Binary alloy on the A15 lattice, with V₁, V₂, V₃, ε_A and ε_B

The infinite A15 lattice has sites (0,0,0), (2,2,2) of type A and (0,2,−1), (2,−1,0), (2,1,0), (0,2,1), (−1,0,2), (1,0,2) of type B, repeated with periods (4,0,0), (0,4,0) and (0,0,4), with metric R² = x² + y² + z². Each site has an occupation n = 0 or 1, and H = Σ V nᵢnⱼ, counting each pair once, with couplings labelled by symmetry class. A solute atom also costs ε_A on type A and ε_B on type B. A solute atom has n = 1, and a host atom n = 0.

class | R² | example | pairs per site
1 | 4 | (2,−1,0) to (2,1,0), B–B | 3/4
2 | 5 | (0,0,0) to (2,1,0), A–B | 3
3 | 6 | (2,1,0) to (0,2,1), B–B | 3

Bound the least energy per site E₀ at each concentration θ from 0 to 1, for (V₁, V₂, V₃, ε_A, ε_B) = (10, 3, 1, 9, 0), (6, 4, 7, 0, 5), (20, 3, 9, 0, 6), (4, 3, 1, 0, 0) and (3, −3, 2, 0, 0).

With spatial averages θ = ⟨n⟩ and P = ⟨nᵢnⱼ⟩, the energy per site is E = (3/4)V₁P₁ + 3V₂P₂ + 3V₃P₃ + (1/4)ε_A θ_A + (3/4)ε_B θ_B. An inequality that holds in every state of a small cluster can be averaged over all the cluster's symmetry images. That makes it a linear constraint on these moments in any configuration, periodic or not. Below, a, b, c, … are the values on a cluster's sites, in order, and brackets give the classes of their pairs. Coexisting domains of two structures attain the chord between their points (θ, E). Kanamori's method proves a chord to be E₀ by writing E minus the chord as a sum of nonnegative terms. Overall θ = (θ_A + 3θ_B)/4.

For (10, 3, 1, 9, 0), E = (9/4)θ_A + (15/2)P₁ + 9P₂ + 3P₃. A search of periodic cells suggests these structures, with moments (θ_A, θ_B, P₁, P₂, P₃):
I: the pure host; (0, 0, 0, 0, 0); θ = 0, E = 0
II: solute atoms only at (−1,0,−2), (2,−1,0), (0,2,1), (5,0,2), (0,−2,3), (2,1,4), with periods (4,4,4), (4,−4,4), (−4,4,4) (32-site cell, space group I-43d); (0, 1/4, 0, 0, 0); θ = 3/16, E = 0
III: solute atoms only where x + y + z ≡ 1 mod 4 (8-site cell, space group R32); (0, 1/2, 0, 0, 1/4); θ = 3/8, E = 3/4
IV: host atoms only at (1,0,−2), (2,2,−2), (−2,−1,0), (0,0,0), (4,0,0), (0,4,0), (2,5,0), (0,2,1), (2,−2,2), (3,0,2), (−2,2,2), (2,2,2), (0,−2,3), (0,0,4), with periods (4,4,4), (4,−4,4), (−4,4,4) (32-site cell, space group I-43d); (0, 3/4, 1/2, 0, 1/2); θ = 9/16, E = 21/4
V: host atoms on type A and solute atoms on type B; (0, 1, 1, 0, 1); θ = 3/4, E = 21/2
VI: the pure solute; (1, 1, 1, 1, 1); θ = 1, E = 87/4

Chord I–II is exact, as E = (9/4)θ_A + (15/2)P₁ + 9P₂ + 3P₃ ≥ 0.
On the tetrahedron a (2,−1,0), b (2,1,0), c (1,0,2), d (3,0,2) [types BBBB; ab, cd in class 1; ac, ad, bc, bd in 3], the integer N = a+b+c+d has ⟨N⟩ = 4θ_B and ⟨N²⟩ = 4θ_B + 4P₁ + 8P₃, so (N−1)(N−2) ≥ 0 gives L₁ = 1 − 4θ_B + 2P₁ + 4P₃ ≥ 0.
Chord II–III is exact, as E − (4θ − 3/4) = (3/4)L₁ + (5/4)θ_A + 6P₁ + 9P₂ ≥ 0.
On (2,−1,0), (2,1,0) [types BB; in class 1], L₂ = ⟨(1−a)(1−b)⟩ = 1 − 2θ_B + P₁ ≥ 0.
On the triangle a (2,−1,0), b (0,0,0), c (2,1,0) [types BAB; ac in 1; ab, bc in 2], (a+b+c−1)(a+b+c−2) ≥ 0 gives L₃ = 1 − θ_A − 2θ_B + P₁ + 2P₂ ≥ 0.
On the sites of L₁, N = a+b+c+d has ⟨N⟩ = 4θ_B and ⟨N²⟩ = 4θ_B + 4P₁ + 8P₃, so (N−2)(N−3) ≥ 0 gives L₄ = 3 − 8θ_B + 2P₁ + 4P₃ ≥ 0.
Chord III–IV is exact, as E − (24θ − 33/4) = (9/4)L₂ + (15/4)L₃ + (3/4)L₄ + (3/2)P₂ ≥ 0.
On the tetrahedron a (0,0,0), b (2,1,0), c (0,2,1), d (1,0,2) [types ABBB; ab, ac, ad in 2; bc, bd, cd in 3], N = a+b+c+d has ⟨N⟩ = θ_A + 3θ_B and ⟨N²⟩ = θ_A + 3θ_B + 6P₂ + 6P₃, so (N−2)(N−3) ≥ 0 gives L₅ = 3 − 2θ_A − 6θ_B + 3P₂ + 3P₃ ≥ 0.
Chord IV–V is exact, as E − (28θ − 21/2) = (19/4)L₂ + (11/4)L₃ + L₅ + (1/2)P₂ ≥ 0.
On (0,0,0), (2,1,0) [types AB; in class 2], L₆ = ⟨(1−a)(1−b)⟩ = 1 − θ_A − θ_B + P₂ ≥ 0.
On (2,1,0), (0,2,1) [types BB; in class 3], L₇ = ⟨(1−a)(1−b)⟩ = 1 − 2θ_B + P₃ ≥ 0.
Chord V–VI is exact, as E − (45θ − 93/4) = (15/2)L₂ + 9L₆ + 3L₇ + (15/4)(1 − θ_B) ≥ 0.

The formation energies E − (87/4)θ are −261/64 (II), −237/32 (III), −447/64 (IV) and −93/16 (V). A linear program at fixed θ also bounds E₀, starting from the range that the one-site moments leave each term alone (Fréchet's inequalities). The table gives its bound at the θ of II, III, IV and V as larger clusters are admitted, and the worst gap there, relative to the 363/128 by which III beats a random arrangement with the same θ, which has E = 459/128.

θ | 3/16 | 3/8 | 9/16 | 3/4 | gap
each term alone (Fréchet) | 0 | 0 | 111/32 | 21/2 | 63%
plus L on ≤ 3 sites | 0 | 0 | 81/16 | 21/2 | 26%
plus L on ≤ 4 sites | 0 | 3/4 | 21/4 | 21/2 | 0

For (6, 4, 7, 0, 5), E = (15/4)θ_B + (9/2)P₁ + 12P₂ + 21P₃. The candidates are:
I: θ = 0, E = 0
VII: solute atoms on type A and host atoms on type B; (1, 0, 0, 0, 0); θ = 1/4, E = 0
VIII: solute atoms only at (−1,0,−2), (2,2,−2), (2,−1,0), (0,0,0), (4,0,0), (0,4,0), (0,2,1), (2,−2,2), (5,0,2), (−2,2,2), (2,2,2), (0,−2,3), (0,0,4), (2,1,4), with periods (4,4,4), (4,−4,4), (−4,4,4) (32-site cell, space group I-43d); (1, 1/4, 0, 1/4, 0); θ = 7/16, E = 63/16
IX: solute atoms only where 3y + z ≡ 0, 1, 3, 4 mod 8 (16-site cell, space group P4₂/mnm); (1, 1/3, 1/6, 1/3, 0); θ = 1/2, E = 6
X: host atoms only at (3,0,−2), (0,2,−1), (2,−1,0), (0,2,1), (1,0,2), (2,1,4), with periods (4,0,0), (0,4,4), (0,4,−4) (16-site cell, space group P-4n2); (1, 1/2, 1/6, 1/2, 1/6); θ = 5/8, E = 97/8
XI: host atoms only where 2x + y + z ≡ 1, 3 mod 8 (16-site cell, space group P4₂/mnm); (1, 2/3, 1/2, 2/3, 1/3); θ = 3/4, E = 79/4
XII: host atoms only at (−1,0,−2), (2,−1,0), (0,2,1), (5,0,2), (0,−2,3), (2,1,4), with periods (4,4,4), (4,−4,4), (−4,4,4) (32-site cell, space group I-43d); (1, 3/4, 1/2, 3/4, 1/2); θ = 13/16, E = 393/16
VI: θ = 1, E = 165/4

Chord I–VII is exact, as E = (15/4)θ_B + (9/2)P₁ + 12P₂ + 21P₃ ≥ 0.
On the sites of L₅, N = a+b+c+d has ⟨N⟩ = θ_A + 3θ_B and ⟨N²⟩ = θ_A + 3θ_B + 6P₂ + 6P₃, so (N−1)(N−2) ≥ 0 gives L₈ = 1 − θ_A − 3θ_B + 3P₂ + 3P₃ ≥ 0.
Chord VII–VIII is exact, as E − (21θ − 21/4) = (15/4)L₃ + (3/2)L₈ + (3/4)P₁ + (33/2)P₃ ≥ 0.
Chord VIII–IX is exact, as E − (33θ − 21/2) = (9/4)L₁ + (51/8)L₆ + (15/8)L₈ + (51/8)P₃ ≥ 0.
Chord IX–X is exact, as E − (49θ − 37/2) = (9/4)L₁ + 4L₅ + (17/4)(1 − θ_A) ≥ 0.
Chord X–XI is exact, as E − (61θ − 26) = (9/4)L₄ + 4L₅ + (29/4)(1 − θ_A) ≥ 0.
Chord XI–XII is exact, as E − (77θ − 38) = (9/4)L₄ + 12L₆ + 12L₇ + (29/4)(1 − θ_A) ≥ 0.
Chord XII–VI is exact, as E − (89θ − 191/4) = (9/2)L₂ + 12L₆ + 21L₇ + (41/4)(1 − θ_A) ≥ 0.
The formation energies E − (165/4)θ are −165/16 (VII), −903/64 (VIII), −117/8 (IX), −437/32 (X), −179/16 (XI) and −573/64 (XII). At θ = 1/2 the linear program's bound, with Fréchet's inequalities always kept, drops from 6 to 21/4 without L₁. No other single L matters there.

For (20, 3, 9, 0, 6), E = (9/2)θ_B + 15P₁ + 9P₂ + 27P₃. The candidates are:
I: θ = 0, E = 0
VII: θ = 1/4, E = 0
VIII: θ = 7/16, E = 27/8
XIII: host atoms only where x − y + z ≡ 1 mod 4 (8-site cell, space group R32); (1, 1/2, 0, 1/2, 1/4); θ = 5/8, E = 27/2
XII: θ = 13/16, E = 249/8
VI: θ = 1, E = 111/2

Chord I–VII is exact, as E = (9/2)θ_B + 15P₁ + 9P₂ + 27P₃ ≥ 0.
Chord VII–VIII is exact, as E − (18θ − 9/2) = (9/2)L₃ + (21/2)P₁ + 27P₃ ≥ 0.
Chord VIII–XIII is exact, as E − (54θ − 81/4) = (27/4)L₁ + (3/2)L₃ + 6L₆ + 6(1 − θ_A) ≥ 0.
Chord XIII–XII is exact, as E − (94θ − 181/4) = (3/2)L₂ + (27/4)L₄ + 9L₆ + (29/2)(1 − θ_A) ≥ 0.
Chord XII–VI is exact, as E − (130θ − 149/2) = 15L₂ + 9L₆ + 27L₇ + (47/2)(1 − θ_A) ≥ 0.
The formation energies E − (111/2)θ are −111/8 (VII), −669/32 (VIII), −339/16 (XIII) and −447/32 (XII).

For (4, 3, 1, 0, 0), E = 3P₁ + 9P₂ + 3P₃. The candidates are:
I: θ = 0, E = 0
VII: θ = 1/4, E = 0
III: θ = 3/8, E = 3/4
IV: θ = 9/16, E = 3
V: θ = 3/4, E = 6
VI: θ = 1, E = 15

Chord I–VII is exact, as E = 3P₁ + 9P₂ + 3P₃ ≥ 0.
On the tetrahedron a (2,−1,0), b (0,0,0), c (2,1,0), d (1,0,2) [types BABB; ac in 1; ab, bc, bd in 2; ad, cd in 3], N = a+b+c+d has ⟨N⟩ = θ_A + 3θ_B and ⟨N²⟩ = θ_A + 3θ_B + 2P₁ + 6P₂ + 4P₃, so (N−1)(N−2) ≥ 0 gives L₉ = 1 − θ_A − 3θ_B + P₁ + 3P₂ + 2P₃ ≥ 0.
Chord VII–III is exact, as E − (6θ − 3/2) = (3/2)L₉ + (3/2)P₁ + (9/2)P₂ ≥ 0.
On a (2,−1,0), b (0,0,0), c (2,1,0), d (1,0,2), e (3,0,2), f (2,2,2) [types BABBBA], add these lines, whose means follow the arrows:
  −(b + f) → −2θ_A
  −2(a + c + d + e) → −8θ_B
  ac + de → 2P₁
  ab + bc + bd + cf + df + ef → 6P₂
  ad + ae + cd + ce → 4P₃
Over 2⁶ states the least sum is −3, so L₁₀ = 3 − 2θ_A − 8θ_B + 2P₁ + 6P₂ + 4P₃ ≥ 0.
Chord III–IV is exact, as E − (12θ − 15/4) = (3/2)L₃ + (3/4)L₁₀ + (3/2)P₂ ≥ 0.
Chord IV–V is exact, as E − (16θ − 6) = 3L₃ + (1/2)L₅ + (3/2)L₇ + (3/2)P₂ ≥ 0.
Chord V–VI is exact, as E − (36θ − 21) = 3L₂ + 9L₆ + 3L₇ + 6(1 − θ_B) ≥ 0.
The formation energies E − 15θ are −15/4 (VII), −39/8 (III), −87/16 (IV) and −21/4 (V).

For (3, −3, 2, 0, 0), E = (9/4)P₁ − 9P₂ + 6P₃. The candidates are:
I: θ = 0, E = 0
XIV: solute atoms only at (0,0,−4), (1,0,−2), (2,2,−2), (1,4,−2), (0,−2,−1), (0,6,−1), (0,−4,0), (2,−3,0), (−2,−1,0), (−4,0,0), (0,0,0), (2,3,0), (6,3,0), (−4,4,0), (0,4,0), (−2,5,0), (−4,2,1), (0,2,1), (2,−2,2), (1,0,2), (7,0,2), (−2,2,2), (2,2,2), (6,2,2), (−1,4,2), (−2,6,2), (−4,0,4), (0,0,4), (−2,1,4), (0,−2,5), (3,0,6), (−2,2,6), (2,2,6), (0,2,7), with periods (4,4,4), (4,4,−8), (4,−8,4) (72-site cell, space group P31c); (8/9, 1/3, 0, 1/3, 1/12); θ = 17/36, E = −5/2
IX: θ = 1/2, E = −21/8
X: θ = 5/8, E = −25/8
XI: θ = 3/4, E = −23/8
XII: θ = 13/16, E = −21/8
VI: θ = 1, E = −3/4

On the sites of L₆, L₁₁ = ⟨b(1−a)⟩ = θ_B − P₂ ≥ 0.
On a (2,−1,0), b (0,0,0), c (2,1,0), d (0,2,1), e (1,0,2), f (3,0,2), g (2,2,2) [types BABBBBA], add:
  b + g → 2θ_A
  d → θ_B
  ac + ef → 2P₁
  −(ab + bc + bd + be + cg + dg + eg + fg) → −8P₂
  2ce + ae + af + cd + cf + de → 7P₃
Over 2⁷ states the least sum is 0, so L₁₂ = 2θ_A + θ_B + 2P₁ − 8P₂ + 7P₃ ≥ 0.
On a (−1,0,−2), b (1,0,−2), c (0,2,−1), d (−2,−1,0), e (2,−1,0), f (0,0,0), g (−2,1,0), k (2,1,0), l (0,2,1), m (−1,0,2), o (1,0,2) [types BBBBBABBBBB], add:
  2f → 2θ_A
  d + e → 2θ_B
  2cl + dg + ek → 4P₁
  −(af + bf + fg + fk + fm + fo) − 2(cf + fl) → −10P₂
  ac + ad + ag + bc + be + bk + cg + ck + dm + eo + gl + gm + kl + ko + lm + lo → 16P₃
  al + bl + cm + co − (ae + bd + do + em) → 0, in a further class 6, with R² = 14
  am + bo − 2de → 0, in a further class 7, with R² = 16
Over 2¹¹ states the least sum is 0, so L₁₃ = θ_A + θ_B + 2P₁ − 5P₂ + 8P₃ ≥ 0.
Chord I–XIV is not proved: E − (−(90/17)θ − 75/1088) = (75/1088)L₁ + (471/136)L₁₁ + (147/272)L₁₂ + (33/136)L₁₃ + (297/544)P₁ ≥ 0 falls 75/1088 short, at moments (7/8, 9/32, 0, 9/32, 1/32) for which no structure was found.
Chord XIV–IX is not proved: E − (−(9/2)θ − 105/256) = (105/256)L₁ + (141/32)L₁₁ + (33/64)L₁₂ + (3/32)L₁₃ + (27/128)P₁ ≥ 0 falls 9/256 short.
Chord IX–X is exact, as E − (−4θ − 5/8) = (5/8)L₁ + 5L₁₁ + (1/2)L₁₂ ≥ 0.
On (2,1,0), (0,2,1), (1,0,2) [types BBB; all pairs in class 3], (a+b+c−1)(a+b+c−2) ≥ 0 gives L₁₄ = 1 − 3θ_B + 3P₃ ≥ 0.
Chord X–XI is exact, as E − (2θ − 35/8) = (9/8)L₄ + 9L₁₁ + (1/2)L₁₄ + (1/2)(1 − θ_A) ≥ 0.
Chord XI–XII is exact, as E − (4θ − 47/8) = (9/8)L₄ + (3/2)L₇ + 9L₁₁ + (1 − θ_A) ≥ 0.
Chord XII–VI is exact, as E − (10θ − 43/4) = (9/4)L₂ + 6L₇ + 9L₁₁ + (5/2)(1 − θ_A) ≥ 0.
The formation energies E + (3/4)θ are −103/48 (XIV), −9/4 (IX), −85/32 (X), −37/16 (XI) and −129/64 (XII).

The searches whose results were kept took 2 s.